Li₃Be¹²⁺ as an irregular planar cluster: a lower bound from the local energy of a combination of Slater functions

An electron moves around these fixed nuclei, with positions (x, y, z) in bohr:
  1: charge 4 at (−0.02, −0.08, 0)
  2: charge 3 at (0.28, −0.01, 0)
  3: charge 3 at (0.04, 0.19, 0)
  4: charge 3 at (−0.27, 0.02, 0)
E is the ground-state energy. In atomic units, without the constant repulsion between the nuclei, H = −∇²/2 + V, where V is the sum over the nuclei of −(charge)/(distance from the nucleus). Write Δ for ∇².
A variational calculation with many Gaussians gives E ≈ −37.85 (computed). The task is to prove a lower bound without a basis set.

Terms that are alike share a coefficient, and are written as sums:
  Σ is over all the nuclei
  Σ_A is over nucleus 1
  Σ_B is over nucleus 2
  Σ_C is over nucleus 3
  Σ_K is over the pair (1, 4), 0.27 apart
  Σ_L is over the pair (1, 2), 0.31 apart
  Σ_M is over the pair (1, 3), 0.28 apart
  Σ_N is over the pair (2, 3), 0.31 apart
  Σ_O is over the pair (3, 4), 0.35 apart
  Σ_T is over the triple (1, 2, 3)
Inside a sum, a, b and d are the electron's distances from the first, second and third nucleus. So |∇a| = 1 and Δa = 2/a, and c = ∇a·∇b is the cosine of the angle between the directions to the two nuclei. Also r² = x² + y² + z².

For a positive function P, which may have cusps but no kink across a surface, the local energy of φ = P is
  W = Hφ/φ = V − ΔP/(2P).
For any state ψ, integration by parts gives ⟨ψ|H − W|ψ⟩ = ∫|∇ψ − ψ∇φ/φ|²/2 ≥ 0, so E ≥ inf W (Barta's inequality). If P is a linear combination of fixed functions, W ≥ a given bound is one linear constraint on the coefficients for each point, so the best bound comes from linear programs, and needs no integrals. Only a few constraints are active. Adding a multiple of f to P changes W at the rate ((V − W)f − Δf/2)/P. The sum of these rates, weighted by the active constraints' Lagrange multipliers, is the rate at which the best bound starts to change, so it gives the coefficient's sign. The exception is an f that outgrows P far away, as a negative coefficient would then make P negative. Limits are for ε → 0⁺. Where W diverges, the constraint is that its leading coefficient is not negative, and the rates are those of that coefficient. The rates use the printed coefficients. Multipliers and optimized values are only computed. The multipliers add up to 1, apart from those where W diverges, and negligible ones are left out. “Proved” means that P > 0 and W ≥ the bound were verified for all configurations by interval arithmetic on boxes, with 1/r as a coordinate far away, and with each pole bounded through its coefficient. Proved bounds are rounded down, and the gaps and their percentages come from the bounds and E as printed.

Far away, W tends to −k²/2 if P falls off as exp(−kr), so the bound can only approach E if k ≤ √(−2E) ≈ 8.70. Start with equal orbitals on all the nuclei, P = Σ(exp(−8.3a)). At a nucleus, W has a pole with coefficient 8.3/P minus the charge. For one nucleus of each kind:
  nucleus 1: P ≈ 1.285, coefficient 2.459
  nucleus 2: P ≈ 1.163, coefficient 4.137
  nucleus 3: P ≈ 1.229, coefficient 3.753
  nucleus 4: P ≈ 1.171, coefficient 4.088
No pole is negative, and E ≥ −54.7 is proved, which leaves a gap of 17 to the computed E. W is lowest at (0.07, 0.03, 0), 0.14 from nucleus 1, which is constraint (1).

Each new term comes from a scan of simple ones, with exponents and constants sized from the variational calculation. Every candidate in turn is added, with all the coefficients roughly optimized, and is set aside if that fails or makes them very large. One of the rest is picked by how close its bound comes to the computed E, with a penalty for a long formula. The other candidates shown are sampled afterwards, favouring those that gain, but leaving out any that beat it or nearly tie. Pairs of the candidates shown are tried too, though some may be skipped. A pair is kept only if it looks clearly better than those tried that include the term picked and have no tiny coefficient. The search also tries dropping a term that it added earlier. These tries are reported only when they are adopted.

Round 1. About 180 candidates are tried for a term βf, including these:
  f = Σ_M((a − b) exp(−8.3a)), Δf = Σ_M((2/a − 16.6(a − b)/a − 2/b + 16.6(c − 1) + 68.89(a − b)) exp(−8.3a)).
  f = exp(−8.3√(0.2 + r²)), Δf = (68.89r²/(0.2 + r²) + 8.3r²/((0.2 + r²)√(0.2 + r²)) − 24.9/√(0.2 + r²)) exp(−8.3√(0.2 + r²)).
  f = Σ_K(exp(−6.64a − 1.66b)), Δf = Σ_K((−13.28/a − 3.32/b + 2.7556(17 + 8c)) exp(−6.64a − 1.66b)).
  f = Σ_K(a² exp(−8.3b)), Δf = Σ_K((6 − 16.6a²/b + 68.89a² − 33.2ac) exp(−8.3b)). It outgrows P far away, so β ≥ 0.
  f = exp(−8.3√(0.05 + r²)), Δf = (68.89r²/(0.05 + r²) + 8.3r²/((0.05 + r²)√(0.05 + r²)) − 24.9/√(0.05 + r²)) exp(−8.3√(0.05 + r²)).
With all the coefficients optimized again:
  f | rate at (1) | best β | bound
  Σ_M((a − b) exp(−8.3a)) | 4.9 | 1.2 | −49.8
  exp(−8.3√(0.2 + r²)) | 0.33 | 20 | −51.7
  Σ_K(exp(−6.64a − 1.66b)) | 1.7 | 1.2 | −53.9
  Σ_K(a² exp(−8.3b)) | −0.15 | no gain (meaning under about 1% of what is left to gain)
  exp(−8.3√(0.05 + r²)) | 5.7 | 4.9 | −44.0
Keep exp(−8.3√(0.05 + r²)), so that P = Σ(exp(−8.3a)) + β exp(−8.3√(0.05 + r²)).
With β = 4.9, E ≥ −44.1 is proved, which leaves a gap of 6.3.
At the optimum, the active constraints are:
  (1) (0.17, 0.09, 0), 0.15 from nucleus 2: multiplier 0.92
  (2) (−0.021, −0.046, 0), 0.034 from nucleus 1: multiplier 0.08

Round 2. About 180 candidates are tried for a term γf, including these:
  f = Σ_L((a² − b²) exp(−15a)), Δf = Σ_L((−90a + 30b²/a + 225a² − 225b² + 60bc) exp(−15a)).
  f = Σ_M((a² − b²) exp(−15a)), Δf = Σ_M((−90a + 30b²/a + 225a² − 225b² + 60bc) exp(−15a)).
  f = z² exp(−15√(0.05 + r²)), Δf = (2 + 225r²z²/(0.05 + r²) + 15r²z²/((0.05 + r²)√(0.05 + r²)) − 105z²/√(0.05 + r²)) exp(−15√(0.05 + r²)).
  f = Σ_O(exp(−8.3a)/(0.5 + b)), Δf = Σ_O((−16.6/(a(0.5 + b)) + 68.89/(0.5 + b) − 2/(b(0.5 + b)²) + 16.6c/(0.5 + b)² + 2/(0.5 + b)³) exp(−8.3a)).
  f = Σ_M(exp(−6.64a − 1.66b)), Δf = Σ_M((−13.28/a − 3.32/b + 2.7556(17 + 8c)) exp(−6.64a − 1.66b)).
  f = Σ_O(a exp(−8.3b)), Δf = Σ_O((2/a − 16.6a/b + 68.89a − 16.6c) exp(−8.3b)). It outgrows P far away, so γ ≥ 0.
  f = Σ_N((a − b) exp(−8.3a)), Δf = Σ_N((2/a − 16.6(a − b)/a − 2/b + 16.6(c − 1) + 68.89(a − b)) exp(−8.3a)).
With all the coefficients optimized again:
  f | rates at (1), (2) | weighted sum | best γ | bound
  Σ_L((a² − b²) exp(−15a)) | 0.099, −6.0 | −0.39 | −1.1 | −43.8
  Σ_M((a² − b²) exp(−15a)) | 0.079, −1.6 | −0.055 | no gain
  z² exp(−15√(0.05 + r²)) | −0.011, −0.018 | −0.012 | −94 | −43.0
  Σ_O(exp(−8.3a)/(0.5 + b)) | −1.3, −10 | −2.0 | −0.20 | −43.7
  Σ_M(exp(−6.64a − 1.66b)) | −0.78, 24 | 1.2 | 0.28 | −43.9
  Σ_O(a exp(−8.3b)) | −0.13, −2.0 | −0.28 | no gain
  Σ_N((a − b) exp(−8.3a)) | 4.1, −0.032 | 3.8 | no gain
Keep z² exp(−15√(0.05 + r²)), so that P = Σ(exp(−8.3a)) + β exp(−8.3√(0.05 + r²)) + γz² exp(−15√(0.05 + r²)).
With γ = −90 and β = 5, E ≥ −43.1 is proved, which leaves a gap of 5.3.
At the optimum, the active constraints are:
  (1) (0.18, 0.1, 0), 0.15 from nucleus 2: multiplier 0.75
  (2) (0.01, 0.04, 0.26), 0.29 from nucleus 1: multiplier 0.18
  (3) (−0.02, −0.05, 0), 0.030 from nucleus 1: multiplier 0.07

Round 3. About 180 candidates are tried for a term δf, including these:
  f = Σ_L((a + b) exp(−4.15a − 4.15b)), Δf = Σ_L((2/a − 8.3(a + b)/a + 2/b − 8.3(a + b)/b − 16.6(1 + c) + 34.445(1 + c)(a + b)) exp(−4.15a − 4.15b)). It outgrows P far away, so δ ≥ 0.
  f = Σ_K(exp(−6.64a − 1.66b)).
  f = Σ_O(exp(−4.15a − 8.3b)), Δf = Σ_O((−8.3/a − 16.6/b + 17.2225(5 + 4c)) exp(−4.15a − 8.3b)).
  f = Σ_N(exp(−4.15a − 8.3b)), Δf = Σ_N((−8.3/a − 16.6/b + 17.2225(5 + 4c)) exp(−4.15a − 8.3b)).
  f = Σ_N((b − a) exp(−8.3b)), Δf = Σ_N((−2/a + 2/b − 16.6(b − a)/b + 16.6(c − 1) + 68.89(b − a)) exp(−8.3b)).
  f = Σ_A(exp(−15a)), Δf = Σ_A((225 − 30/a) exp(−15a)).
  f = Σ_T(abd exp(−2.8a − 2.8b − 2.8d)).
With all the coefficients optimized again:
  f | rates at (1), (2), (3) | weighted sum | best δ | bound
  Σ_L((a + b) exp(−4.15a − 4.15b)) | 0.30, 0.97, −3.4 | 0.16 | no gain
  Σ_K(exp(−6.64a − 1.66b)) | −1.5, −0.11, 24 | 0.54 | no gain
  Σ_O(exp(−4.15a − 8.3b)) | −0.44, −0.50, −2.7 | −0.61 | −0.19 | −42.8
  Σ_N(exp(−4.15a − 8.3b)) | 6.5, −0.74, −2.6 | 4.6 | 0.043 | −42.8
  Σ_N((b − a) exp(−8.3b)) | 4.0, 0.48, 0.79 | 3.1 | 0.86 | −42.4
  Σ_A(exp(−15a)) | −1.2, −1.5, 91 | 5.2 | 0.34 | −42.2
  Σ_T(abd exp(−2.8a − 2.8b − 2.8d)) | −0.024, 0.061, −0.24 | −0.024 | no gain
Keep Σ_A(exp(−15a)), so that P = Σ(exp(−8.3a)) + β exp(−8.3√(0.05 + r²)) + γz² exp(−15√(0.05 + r²)) + δ Σ_A(exp(−15a)).
With δ = 0.3, γ = −200 and β = 9.7, E ≥ −42.3 is proved, which leaves a gap of 4.5.

Round 4. So far k = 8.3. Try other values in P = Σ(exp(−ka)) + β exp(−k√(0.05 + r²)) + γz² exp(−15√(0.05 + r²)) + δ Σ_A(exp(−15a)), optimizing the coefficients for each:
  k = 6.2: −46.072
  k = 6.9: −43.844
  k = 7.5: −42.832
  k = 8.1: −42.220
  k = 8.3: −42.221
  k = 8.7: −42.897
Keep k = 8.1, so that P = Σ(exp(−8.1a)) + β exp(−8.1√(0.05 + r²)) + γz² exp(−15√(0.05 + r²)) + δ Σ_A(exp(−15a)).
With δ = 0.3, γ = −200 and β = 8.6, E ≥ −42.3 is proved, which leaves a gap of 4.5.

Round 5. About 180 candidates are tried for a term ηf, including these:
  f = x² exp(−15√(0.05 + r²)), Δf = (2 + 225r²x²/(0.05 + r²) + 15r²x²/((0.05 + r²)√(0.05 + r²)) − 105x²/√(0.05 + r²)) exp(−15√(0.05 + r²)).
  f = Σ_O(a exp(−8.1b)), Δf = Σ_O((2/a − 16.2a/b + 65.61a − 16.2c) exp(−8.1b)). It outgrows P far away, so η ≥ 0.
  f = Σ_N(exp(−8.1a)/(0.5 + b)), Δf = Σ_N((−16.2/(a(0.5 + b)) + 65.61/(0.5 + b) − 2/(b(0.5 + b)²) + 16.2c/(0.5 + b)² + 2/(0.5 + b)³) exp(−8.1a)).
  f = y² exp(−15√(0.05 + r²)), Δf = (2 + 225r²y²/(0.05 + r²) + 15r²y²/((0.05 + r²)√(0.05 + r²)) − 105y²/√(0.05 + r²)) exp(−15√(0.05 + r²)).
  f = Σ_A(a² exp(−15a)), Δf = Σ_A((6 − 90a + 225a²) exp(−15a)).
  f = Σ_A(a² exp(−30a)), Δf = Σ_A((6 − 180a + 900a²) exp(−30a)).
  f = Σ_K(exp(−8.1b)/(0.2 + a)), Δf = Σ_K((−16.2/(b(0.2 + a)) + 65.61/(0.2 + a) − 2/(a(0.2 + a)²) + 16.2c/(0.2 + a)² + 2/(0.2 + a)³) exp(−8.1b)).
With all the coefficients optimized again:
  f | best η | bound
  x² exp(−15√(0.05 + r²)) | 170 | −40.7
  Σ_O(a exp(−8.1b)) | no gain
  Σ_N(exp(−8.1a)/(0.5 + b)) | no gain
  y² exp(−15√(0.05 + r²)) | −140 | −41.8
  Σ_A(a² exp(−15a)) | 7.3 | −42.1
  Σ_A(a² exp(−30a)) | −20 | −42.1
  Σ_K(exp(−8.1b)/(0.2 + a)) | 0.015 | −42.0
Keep x² exp(−15√(0.05 + r²)), so that P = Σ(exp(−8.1a)) + β exp(−8.1√(0.05 + r²)) + γz² exp(−15√(0.05 + r²)) + δ Σ_A(exp(−15a)) + ηx² exp(−15√(0.05 + r²)).
With η = 170, δ = 0.4, γ = −90 and β = 8, E ≥ −40.8 is proved, which leaves a gap of 3.0.
At the optimum, the active constraints are:
  (1) (0.19, 0.14, 0), 0.16 from nucleus 3: multiplier 0.48
  (2) (0.02, 0.12, 0), 0.073 from nucleus 3: multiplier 0.26
  (3) (0, 0.06, 0.25), 0.28 from nucleus 3: multiplier 0.21
  (4) (−0.03, −0.03, 0), 0.051 from nucleus 1: multiplier 0.05

Round 6. About 180 candidates are tried for a term ζf, including these:
  f = Σ_L(b exp(−8.1a)), Δf = Σ_L((2/b − 16.2b/a + 65.61b − 16.2c) exp(−8.1a)). It outgrows P far away, so ζ ≥ 0.
  f = Σ_M((b² − a²) exp(−30b)), Δf = Σ_M((60a²/b − 180b − 900a² + 120ac + 900b²) exp(−30b)).
  f = Σ_M((b² − a²) exp(−15b)), Δf = Σ_M((30a²/b − 90b − 225a² + 60ac + 225b²) exp(−15b)).
  f = Σ_C(a exp(−15a)), Δf = Σ_C((2/a − 60 + 225a) exp(−15a)).
  f = Σ_M(exp(−1.62a − 6.48b)), Δf = Σ_M((−3.24/a − 12.96/b + 2.6244(17 + 8c)) exp(−1.62a − 6.48b)).
With all the coefficients optimized again:
  f | rates at (1), (2), (3), (4) | weighted sum | best ζ | bound
  Σ_L(b exp(−8.1a)) | −0.49, −1.1, 0.083, 3.8 | −0.31 | no gain
  Σ_M((b² − a²) exp(−30b)) | 0.14, 1.1, 0.0021, −0.0013 | 0.35 | 0.95 | −40.41
  Σ_M((b² − a²) exp(−15b)) | 0.23, 1.1, 0.073, 0.027 | 0.41 | 1.8 | −40.21
  Σ_C(a exp(−15a)) | 0.26, 0.88, −0.099, −0.21 | 0.32 | 1.9 | −40.42
  Σ_M(exp(−1.62a − 6.48b)) | 0.81, 10, 0.10, −2.1 | 2.9 | 0.21 | −40.31
Keep Σ_M((b² − a²) exp(−15b)), so that P = Σ(exp(−8.1a)) + β exp(−8.1√(0.05 + r²)) + γz² exp(−15√(0.05 + r²)) + δ Σ_A(exp(−15a)) + ηx² exp(−15√(0.05 + r²)) + ζ Σ_M((b² − a²) exp(−15b)).
With ζ = 1.8, η = 230, δ = 0.56, γ = −70 and β = 8.5, E ≥ −40.3 is proved, which leaves a gap of 2.5.

So far, P = Σ(exp(−8.1a)) + 8.5 exp(−8.1√(0.05 + r²)) − 70z² exp(−15√(0.05 + r²)) + 0.56 Σ_A(exp(−15a)) + 230x² exp(−15√(0.05 + r²)) + 1.8 Σ_M((b² − a²) exp(−15b))
gives E ≥ −40.3. The gap is 6.5% of the binding energy, −E.

The search went further. Those steps are left out, as each gained little or was not proved, but they did lead to a better bound. The best one proved is E ≥ −40.1, which leaves a gap of 2.3, and comes from
  P = Σ(exp(−8.1a)) + 8.7 exp(−8.1√(0.05 + r²)) − 70z² exp(−15√(0.05 + r²)) + 0.6 Σ_A(exp(−15a)) + 240x² exp(−15√(0.05 + r²)) + 1.9 Σ_M((b² − a²) exp(−15b)) − 0.2 Σ_B(exp(−8.1a)).